Heat-bath dynamics of sequences of 4 letters with forbidden neighbours

Each site of an infinite chain holds one of a, b, c, d. There may be no string ad, bc, cb, cc, cd, da, dc or dd. A configuration's weight has a factor 3 for each a, 2 for each b and 2 for each d. At rate 1 each site is redrawn given all the others. Bound the generator's gap Δ in equilibrium.

All bounds are rounded outwards (lower ones down, upper ones up). The percentage width comes from the printed bounds, as does the percentage after “at least”, which is rounded down.

Minus the generator is H = Σhᵢ, with projectors hᵢ = 1 − (conditional average over site i). In each context, with a dot for that site, the odds of a:b:c:d are
3:2:1:0 in a·a
3:2:0:0 in a·b b·a
3:2:0:2 in b·b
Elsewhere its value is forced.
The moves connect all fillings of 3 or more sites, so only constants are invariant.

H² is H plus anticommutators, and only nearby ones can be negative. They obey {hᵢ,hⱼ} ≥ −c(hᵢ + hⱼ), with c the largest canonical correlation below 1 between the two sites, given the rest. The leading cases, one for each nonzero value:
context | joint weights | c²
a··a | [[9,6,3,0], [6,4,0,0], [3,0,0,0], [0,0,0,0]] | 900x² − 129x + 4 = 0, x = (43 + √249)/600
a··b | [[9,6,0,0], [6,4,0,4], [3,0,0,0], [0,0,0,0]] | 525x² − 131x + 6 = 0, x = 0.189
b··b | [[9,6,0,0], [6,4,0,4], [0,0,0,0], [0,4,0,0]] | 1225x² − 436x + 36 = 0, x = 0.226
So c ≤ 0.476: H² ≥ (1 − 2c)H gives Δ ≥ 0.048.

The transfer matrix on a, b, c, d is [[3,2,1,0], [3,2,0,2], [3,0,0,0], [0,2,0,0]]. From x⁴ − 5x³ − 7x² + 18x + 12 = 0 its top eigenvalue is 5.608, with left vector (1, 0.6910, 0.1783, 0.2464) and right (1, 1.036, 0.5350, 0.3696). Unrounded, these give P(aa) = 0.2812, P(ab) = 0.1943, P(ac) = 0.0501, P(ba) = 0.1943, P(bb) = 0.1342, P(bd) = 0.0479, P(ca) = 0.0501, P(db) = 0.0479.

Upper bounds. A test function Σₓe^(ikx)uₓ gives Δ ≤ f/S, its Dirichlet form over its variance, per site. Below, [w] is 1 where the string w occurs and 0 elsewhere. For u = [b] − [d] at k = π, f sums probability × rate × |change|² over one direction of each move that contributes: (c→b) 0.0501 × 1/3 × 1; (d→a) 0.0479 × 3/7 × 1; (d→b) 0.0479 × 2/7 × 4; a(b→a)a 0.100 × 1/2 × 1; a(b→a)b 0.0693 × 3/5 × 1; b(b→a)a 0.0693 × 3/5 × 1; b(b→a)b 0.0479 × 3/7 × 1. S is the Fourier sum of the covariances at all distances, and both come from unrounded values. The best few distinct bounds from each length of string, with k the best multiple of π/2 or π/3 for each u:
u | mean | covariance at distance 0, 1, … | k | S | f | Δ ≤
[a] − [c] | 0.475 | 0.350, −0.0452, 0.0259 | π | 0.5066 | 0.2913 | 0.576
[a] − [d] | 0.478 | 0.345, 0.0530, 0.0293 | 0 | 0.533 | 0.275 | 0.516
[b] − [c] | 0.326 | 0.320, 0.0278, 0.0288 | 0 | 0.4495 | 0.2594 | 0.578
[b] − [d] | 0.329 | 0.316, −0.0694, 0.0316 | π | 0.5434 | 0.2457 | 0.453
[ac] | 0.0501 | 0.0476, −0.00251, 0.00227 | π | 0.0576 | 0.0418 | 0.726
[bd] | 0.0479 | 0.0456, −0.00229, 0.00380 | π | 0.0590 | 0.0342 | 0.580
Optimizing u on 2, 3, 4, 5 sites (4, 12, 28, 68 parameters, 0.04 s) gives Δ ≤ 0.376, 0.3645, 0.36398, 0.36390 at k = π.

Lower bounds. Let εₘ be the least nonzero level of m consecutive terms with the worst fixed boundary. Terms more than 1 apart commute, so their products are ≥ 0, and ‖h‖ ≤ 1. Squaring the block and adding its translates, as Knabe did, then gives Δ ≥ (mεₘ − 1)/(m − 1). Gosset and Mozgunov's weights j(m + 1 − j) on the terms give (28/27)(ε₆ − 3/28) at m = 6. A semidefinite program also finds a γ for which H² − γH splits into positive m-term pieces and positive distant products, so Δ ≥ γ.
m | largest matrix | εₘ ≥ | that boundary | Knabe | Gosset–Mozgunov | unknowns in the program | γ | seconds
2 | 6 | 0.5248 | b…b | 0.0496 | 0.0496 | 8 | 0.0971 | 0.04
3 | 15 | 0.4435 | b…b | 0.165 | 0.199 | 76 | 0.337 | 0.07
4 | 35 | 0.4255 | b…b | 0.234 | 0.268 | 520 | 0.3594 | 0.2
5 | 85 | 0.3977 | b…b | 0.247 | 0.278 | 3224 | 0.36304 | 8
6 | 204 | 0.3962 | b…b | 0.275 | 0.299 | – | not run | 0.1

So 0.36304 ≤ Δ ≤ 0.36390, a width of 0.24% of the upper bound. The level ε₆ exceeds Δ by at least 8.8%.